Quantum free energy of a crystal with the half-Heusler structure at T = 1/4

An infinite crystal has lattice vectors (0, 2, 2), (2, 0, 2) and (2, 2, 0), with A of mass 1 at (0, 0, 0), B of mass 3 at (1, 1, 1) and C of mass 8 at (2, 2, 2). Each pair along a unit vector n has energy ½κ(n·(u − u′))² in its displacements, with κ = 2 at distance √3 and κ = 1 at distance 2. With ħ and Boltzmann's constant 1, bound W, the excess of the quantum over the classical free energy per mode.

Bounds are rounded outwards (lower ones down, upper ones up), and the gaps between them come from the printed numbers.

W is the mean of g = T ln(sinh y/y), y = 2√x, over the eigenvalues x = ω² of D, the matrix of force constants with each row divided by the mass of its site. As a sum of T ln(1 + x/ν²) over Matsubara frequencies ν, g(x) has derivatives of alternating sign. Since (a − b)² ≤ 2a² + 2b² for each spring, x is at most twice the highest ω² of one atom with the rest clamped, so x ≤ 28/3.

Site A has four springs of 2 to mass 3 and six springs of 1 to mass 8, so its own block of D has eigenvalues 14/3, 14/3, 14/3 and it adds to tr D² 3×(14/3)² + 4×4/3 + 6×1/8 = 857/12.
Site B has four springs of 2 to mass 8 and four springs of 2 to mass 1, so its own block of D has eigenvalues 16/9, 16/9, 16/9 and it adds to tr D² 3×(16/9)² + 4×1/6 + 4×4/3 = 418/27.
Site C has four springs of 2 to mass 3 and six springs of 1 to mass 1, so its own block of D has eigenvalues 7/12, 7/12, 7/12 and it adds to tr D² 3×(7/12)² + 4×1/6 + 6×1/8 = 39/16.

For k = 0, 1, …, the moments mₖ = ⟨xᵏ⟩ begin 1, 253/108, 38593/3888, 6894505/139968, then about 255.195, 1340.00. The means of (28/3 − x)xᵏ begin 755/108, 46415/3888, 6072743/139968, then about 204.544, 1041.82. These means, and the rules and series below, use the unrounded moments.

A Gauss, Radau or Lobatto rule replaces the spectrum by a few weighted nodes with the same moments up to order K, fixing none, one or both ends of x's range as nodes. The others are the roots of a polynomial that is orthogonal under the weight which vanishes at those ends. The rule integrates a Hermite interpolant of g, whose remainder has one sign, so rules with a node at 0 give lower bounds and the others upper bounds.
K = 1: Lobatto gives (755/1008) g(0) + (253/1008) g(28/3), so W ≥ 0.226.
   Gauss gives g(253/108), so W ≤ 0.312.
K = 2: Radau gives 0.4471 g(0) + 0.5529 g(4.237), so W ≥ 0.277.
   Radau gives 0.9167 g(1.708) + 0.08326 g(28/3) ≈ 0.219 + 0.075, so W ≤ 0.294.
K = 3: Lobatto gives 0.39707 g(0) + 0.57638 g(3.634) + 0.026554 g(28/3) ≈ 0 + 0.2566 + 0.0239, so W ≥ 0.2805.
   Gauss, from the roots of 1863720x² − 10919486x + 7080281, gives 0.634179 g(0.742505) + 0.36582 g(5.1165) ≈ 0.071912 + 0.212293, so W ≤ 0.2843.
K = 4: Radau, from the roots of x² − 6.457087x + 6.333369, gives 0.1789 g(0) + 0.4867484 g(1.206138) + 0.334322 g(5.25095) ≈ 0 + 0.085672 + 0.197867, so W ≥ 0.28353.
   Radau, from the roots of x² − 5.6718x + 3.4794, gives 0.6187 g(0.6998) + 0.37815 g(4.9720) + 0.003156 g(28/3) ≈ 0.06642 + 0.21472 + 0.00285, so W ≤ 0.28399.

Gaps are relative to the last row's midpoint, W ≈ 0.284.
K | W ≥ | W ≤ | gap/W
5 | 0.283583 | 0.283669 | 0.030%
6 | 0.283638 | 0.283658 | 0.0070%
7 | 0.2836441 | 0.2836507 | 0.0023%
8 | 0.28364961 | 0.28365039 | 0.00027%
9 | 0.28364969 | 0.28364986 | 6.0×10⁻⁵%
These rules and 12 exact moments took 1 s. The Wigner–Kirkwood series begins with about 0.39043 − 0.22058 + 0.27800 − 0.43208 ≈ 0.01577, with growing terms from the second on. Over a range of T, K = 8 gives:
T | W ≥ | W ≤
1 | 0.094409 | 0.094410
1/2 | 0.173949 | 0.173950
1/4 | 0.283649 | 0.283651
1/8 | 0.398101 | 0.398176
1/16 | 0.49368 | 0.49437

The derivatives of √x alternate too, so the K = 9 rules put the zero-point energy per mode at 0.6722 ≤ ⟨ω⟩/2 ≤ 0.6763.